Closed-form bounds for a C₁₆H₁₂ hydrocarbon with three hexagons in the Hubbard model

The molecule is C₁₆H₁₂, with the SMILES C=C1C=CC2=CC3=CC(=C)C=CC3=CC2=C1. Its 16 carbons, numbered in that order, have one π orbital each, and the 18 bonds are 1–2–…–10, 11–12–13–14–15–16, 2–16, 5–15, 7–13 and 9–11. The Hamiltonian is H = −t Σ hᵢⱼ + U Σ nᵢ↑nᵢ↓, where hᵢⱼ = Σσ (c†ᵢσ cⱼσ + h.c.) hops along a bond. Here t = 1 and U = 2.4, so energies are in units of t.

We bracket E₀, the lowest energy of this finite lattice model with 16 π electrons, from the bond graph and its spectrum. Working figures are rounded, while bounds come from interval arithmetic.

Bounds are rounded outwards (lower ones down, upper ones up), and working figures to the nearest. Gaps and percentages come from the printed bounds, and a percentage after “at least” is rounded down.

The graph is bipartite, with the eight atoms 1, 3, 5, 7, 9, 12, 14 and 16 on one sublattice and eight on the other, so by Lieb's theorem the ground state has spin 0. Its adjacency matrix A has no zero eigenvalues, and the eigenvalues are ±x, where y = x² solves y⁸ − 18y⁷ + 127y⁶ − 452y⁵ + 869y⁴ − 888y³ + 431y² − 70y + 1 = 0. So x = 2.4384, 2.1012, 1.6519, 1.4435, 1.2019, 1.0482, 0.5174 and 0.1256. Dropping the repulsion gives E₀ ≥ −2Σx ≥ −21.057.

At half filling the repulsion equals 1.2Σ(nᵢ − 1)². Give each atom all of its repulsion and half of each hop. Its d neighbours act as one orbital with hopping √d/2, so that star's lowest energy is 0.6 − √(0.36 + d). With two of degree 1, eight of degree 2 and six of degree 3, E₀ ≥ −2×0.5662 − 8×0.9363 − 6×1.2331 = −16.0214.

Langer and Mattis's bound splits H − 9.6 by spin, into two copies of Tσ + 0.6Σsᵢ(nᵢσ − ½), where Tσ is one spin's hopping and sᵢ = 2nᵢ,−σ − 1 = ±1 is conserved. With s the diagonal matrix of those signs, each is at least −½tr√(A² + 0.36 − 0.6(As + sA)). Changing sign on one sublattice reverses only the last term, so by concavity it can be dropped:
E₀ ≥ 9.6 − tr√(A² + 0.36) ≈ 9.6 − 2(2.5111 + 2.1852 + 1.7575 + 1.5632 + 1.3433 + 1.2078 + 0.7923 + 0.6130) = −14.3468, and the certified bound is E₀ ≥ −14.347.

Counting closed walks avoids the eigenvalues. From tr A² = 36, Jensen's inequality gives E₀ ≥ 9.6 − 16√(9/4 + 0.36) ≥ −16.249. The graph has 18 bonds, 26 two-bond paths, 34 three-bond paths, six three-armed stars and three 6-cycles, so tr A⁴ = 2×18 + 4×26 = 140 and tr A⁶ = 2×18 + 12×26 + 6×34 + 12×6 + 12×3 = 660. The Gauss rule with these moments of y = x² has nodes at the roots of 59y² − 345y + 260, 0.88868 and 4.95877, with weights 10.64851 and 5.35149. It can only overestimate √(y + 0.36), whose fourth derivative is negative, so E₀ ≥ −14.641, which recovers 85% of the 1.902 that Jensen lost.

For upper bounds, let the two spins fill the negative levels of −A with opposite staggered potentials ±Δ. At Δ = 0.6, with ω = √(x² + Δ²), each eigenvalue ±x contributes −x²/ω to the hopping energy and Δ/ω to the total staggered moment.

x | eigenvalues | ω | x²/ω | Δ/ω
2.4384 | 2 | 2.5111 | 2.3678 | 0.2389
2.1012 | 2 | 2.1852 | 2.0204 | 0.2746
1.6519 | 2 | 1.7575 | 1.5526 | 0.3414
1.4435 | 2 | 1.5632 | 1.3330 | 0.3838
1.2019 | 2 | 1.3433 | 1.0754 | 0.4467
1.0482 | 2 | 1.2078 | 0.9097 | 0.4968
0.5174 | 2 | 0.7923 | 0.3379 | 0.7573
0.1256 | 2 | 0.6130 | 0.0257 | 0.9788

The hopping energy is −19.2450, and the moment per atom is m = 0.48979. Each atom's double occupancy is (1 − mᵢ²)/4, and uneven moments only lower the total, so this spin-density wave's repulsion is at most 9.6(1 − m²) ≈ 7.2970, and E₀ ≤ −11.947. A self-consistent unrestricted determinant reaches −12.104, with |n↑ − n↓| = 0.77 (1, 10), 0.51 (8, 16), 0.48 (6, 14), 0.43 (3, 11), 0.42 (4, 12), 0.33 (2, 9) and 0.30 (5, 7, 13, 15) on the atoms in brackets.

The free determinant Φ can also be mixed with Σ(nᵢ↑ − ½)(nᵢ↓ − ½)Φ. Φ's bond orders pᵢⱼ = (sign A)ᵢⱼ are 0.706 (1–2), 0.456 (2–3), 0.513 (2–16), 0.801 (3–4), 0.485 (4–5), 0.676 (5–6), 0.446 (5–15), 0.530 (6–7) and 0.651 (7–8) up to symmetry. Before rounding, they have Σp⁴ = 2.793 over all pairs and Σp³ = 4.065 over bonds. By Wick's theorem the new state has norm² v = (16 + 2×2.793)/16 = 1.349, and lies (21.056 + 2×4.065)/(4v) = 5.409 above Φ. This two-state mixture has about −11.456 + 2.7045 − √(2.7045² + 5.76v), and gives E₀ ≤ −12.635.

With the two-state mixture, −14.347 ≤ E₀ ≤ −12.635, a gap of 14% of that state's binding energy from separate atoms. A matrix-product state of bond dimension 200 reaches −13.272, so at least 37% of that gap is on the upper side. Redoing the closed-form constructions at other U, with Δ retuned (to 0, the free determinant, for U ≤ 1), gives:

U | E₀ ≥ | ≤ spin-density wave | ≤ two-state mixture | gap to the best of these
0.5 | −19.251 | −19.056 | −19.117 | 0.70%
1 | −17.725 | −17.056 | −17.294 | 2.5%
2 | −15.202 | −13.260 | −13.916 | 9.2%
4 | −11.592 | −8.203 | −7.727 | 41%
8 | −7.553 | −4.389 | 3.971 | 72%
16 | −4.261 | −2.235 | 26.869 | 91%